Lattice gas on the Shastry–Sutherland lattice, with a hard core, V₇ and V₈

The infinite Shastry–Sutherland lattice has sites (1,−2), (−2,−1), (2,1), (−1,2), repeated with periods (6,0) and (0,6), with metric R² = x² + y². Each site has an occupation n = 0 or 1, and H = Σ V nᵢnⱼ, counting each pair once, with couplings labelled by symmetry class. No two particles may form a pair of class 1, 2, 3, 4, 5 or 6.

class | R² | example | pairs per site
1 | 8 | (4,−1) to (2,1) | 1/2
2 | 10 | (2,1) to (−1,2) | 2
3 | 20 | (−2,−1) to (2,1) | 1
4 | 32 | (1,−2) to (5,2) | 1/2
5 | 34 | (1,−2) to (−4,1) | 2
6 | 36 | (−4,1) to (2,1) | 2
7 | 58 | (−5,−2) to (2,1) | 2
8 | 68 | (4,−1) to (−4,1) | 1

Bound the least energy per site E₀ at each density θ from 0 to close packing, for (V₇, V₈) = (3, −1), (−3, 2) and (5, 4).

With spatial averages θ = ⟨n⟩ and P = ⟨nᵢnⱼ⟩, the energy per site is E = 2V₇P₇ + V₈P₈. An inequality that holds in every state of a small cluster can be averaged over all the cluster's symmetry images. That makes it a linear constraint on these moments in any configuration, periodic or not. Below, a, b, c, … are the values on a cluster's sites, in order, and brackets give the classes of their pairs. Coexisting domains of two structures attain the chord between their points (θ, E). Kanamori's method proves a chord to be E₀ by writing E minus the chord as a sum of nonnegative terms.

For (3, −1), E = 6P₇ − P₈. A search of periodic cells suggests these structures, with moments (θ, P₇, P₈):
I: the empty lattice; (0, 0, 0); E = 0
II: particles only where x − y ≡ 1, 11 mod 24 (16-site cell); (1/8, 0, 1/8); E = −1/8
III: particles only where 4x + y ≡ 0, 10 mod 15 (20-site cell); (3/20, 1/20, 1/10); E = 1/5

On the 4-site cluster a (2,1), b (−5,4), c (−7,−4), d (1,−2) [da excluded; ab in class 7; bc, cd in 8], one of a = b, b = c, c = d, d ≠ a must fail. Their failure rates obey (2θ − 2P₇) + 2(2θ − 2P₈) + (1 − 2θ) ≥ 1, or L₁ = 2θ − P₇ − 2P₈ ≥ 0.
Chord I–II is exact, as E + θ = (1/2)L₁ + (13/2)P₇ ≥ 0.
On the 9-site cluster a (1,−2), b (−2,−1), c (4,−1), d (−4,1), e (2,1), f (−1,2), g (5,2), k (1,4), l (−2,5), add these lines, whose means follow the arrows:
  −(a + b + e + f + g + k + l) → −7θ
  al + bg + gl → 3P₇
  −cd → −P₈
Over 16 allowed states the least sum is −1, so L₂ = 1 − 7θ + 3P₇ − P₈ ≥ 0.
On a (−1,−4), b (1,−2), c (−2,−1), d (4,−1), e (−4,1), f (2,1), g (−1,2), k (5,2), l (1,4), m (−2,5), add:
  a − (b + c + d + e + f + g + k + l + m) → −8θ
  2km + bm + ck → 4P₇
  de − al → 0, in class 8
  dm − ak → 0, in a further class 9′, with R² = 72
  ek − am → 0, in a further class 11, with R² = 82
Over 21 allowed states the least sum is −1, so L₃ = 1 − 8θ + 4P₇ ≥ 0.
Chord II–III is exact, as E − (13θ − 7/4) = L₂ + (3/4)L₃ ≥ 0.
On a (1,−2), b (−2,−1), c (−4,1), d (2,1), e (−1,2), f (5,2), g (1,4), k (−2,5), l (4,5), m (2,7), add:
  −(c + d + e + g + k + m) → −6θ
  −(al + bf) → −2P₇
  cm − bl → 0, in a further class 9, with R² = 72
Over 21 allowed states the least sum is −1, so L₄ = 1 − 6θ − 2P₇ ≥ 0.
Also 3/20 − θ = (1/20)L₃ + (1/10)L₄, so III is close-packed.

So at chemical potential μ the ground state has θ = 1/8 for −1 < μ < 13. A linear program at fixed θ also bounds E₀, starting from the range that the one-site moment leaves each term alone (Fréchet's inequalities). The table gives its bound at the θ of II and III as larger clusters are admitted, and the worst gap there, relative to |E| = 1/5 of III.

θ | 1/8 | 3/20 | gap
each term alone (Fréchet) | −1/8 | −3/20 | 175%
plus L on ≤ 4 sites | −1/8 | −3/20 | 175%
plus L on ≤ 9 sites | −1/8 | 1/10 | 50%
plus L on ≤ 10 sites | −1/8 | 1/5 | 0

For (−3, 2), E = −6P₇ + 2P₈. The candidates are:
I: θ = 0, E = 0
IV: particles only at (−2,−7), (2,1), (−5,4), (5,8), with periods (18,0), (0,18) (36-site cell); (1/9, 1/18, 0); E = −1/3
V: particles only at (−7,−10), (4,−7), (−5,−2), (2,1), (10,5), (−1,8), (8,13), (1,16), with periods (18,0), (0,30) (60-site cell); (2/15, 1/15, 1/15); E = −4/15
III: θ = 3/20, E = −1/10

On (1,−2), (5,2), (−2,5) [ab excluded; ac, bc in 7], the integer N = a+b−c has ⟨N⟩ = θ and ⟨N²⟩ = 3θ − 4P₇, so N(N−1) ≥ 0 gives L₅ = θ − 2P₇ ≥ 0.
Chord I–IV is exact, as E + 3θ = 3L₅ + 2P₈ ≥ 0.
On the sites of L₃, add:
  m − (a + b + c + d + e + f + g + l) → −7θ
  −bm − 2km → −3P₇
  al + de → 2P₈
  ak − dm → 0, in class 9′
Over 21 allowed states the least sum is −1, so L₆ = 1 − 7θ − 3P₇ + 2P₈ ≥ 0.
Chord IV–V is not proved: E − (3θ − 12/17) = (33/17)L₅ + (12/17)L₆ + (10/17)P₈ ≥ 0 falls 2/51 short, at moments (2/17, 1/17, 0) for which no structure was found.
On a (−1,−4), b (5,−4), c (1,−2), d (7,−2), e (−2,−1), f (4,−1), g (−4,1), k (2,1), l (−1,2), m (5,2), o (1,4), p (4,5), add:
  2p + e − (b + c + f + k + l + m + o) → −4θ
  −(be + em) − 2(cp + dp) → −6P₇
  −ad → −P₈
  bl + do − 2ep → 0, in class 9
  bo − gp → 0, in a further class 10, with R² = 80
Over 39 allowed states the least sum is −1, so L₇ = 1 − 4θ − 6P₇ − P₈ ≥ 0.
Chord V–III is exact, as E − (10θ − 8/5) = (6/5)L₆ + (2/5)L₇ ≥ 0.
At θ = 1/9 the linear program's bound, with Fréchet's inequalities always kept, drops from −1/3 to −22/45 without L₅. No other single L matters there.

For (5, 4), E = 10P₇ + 4P₈. The candidates are:
I: θ = 0, E = 0
VI: particles only where x + y ≡ 5 mod 12 (8-site cell); (1/8, 0, 0); E = 0
III: θ = 3/20, E = 9/10

Chord I–VI is exact, as E = 10P₇ + 4P₈ ≥ 0.
On a (−1,−4), b (1,−2), c (−2,−1), d (4,−1), e (−4,1), f (2,1), g (−1,2), k (1,4) [ab, ac, ad, ae, af, ag, bc, bd, be, bf, bg, bk, cd, ce, cf, cg, ck, df, dg, dk, ef, eg, ek, fg, fk, gk excluded; ak, de in 8], N = a+b+c+d+e+f+g+k has ⟨N⟩ = 8θ and ⟨N²⟩ = 8θ + 4P₈, so (N−1)(N−2) ≥ 0 gives L₈ = 1 − 8θ + 2P₈ ≥ 0.
Chord VI–III is exact, as E − (36θ − 9/2) = (5/2)L₃ + 2L₈ ≥ 0.
So θ = 1/8 for 0 < μ < 36.

The searches whose results were kept took 0.5 s, with candidate clusters and inequalities already listed.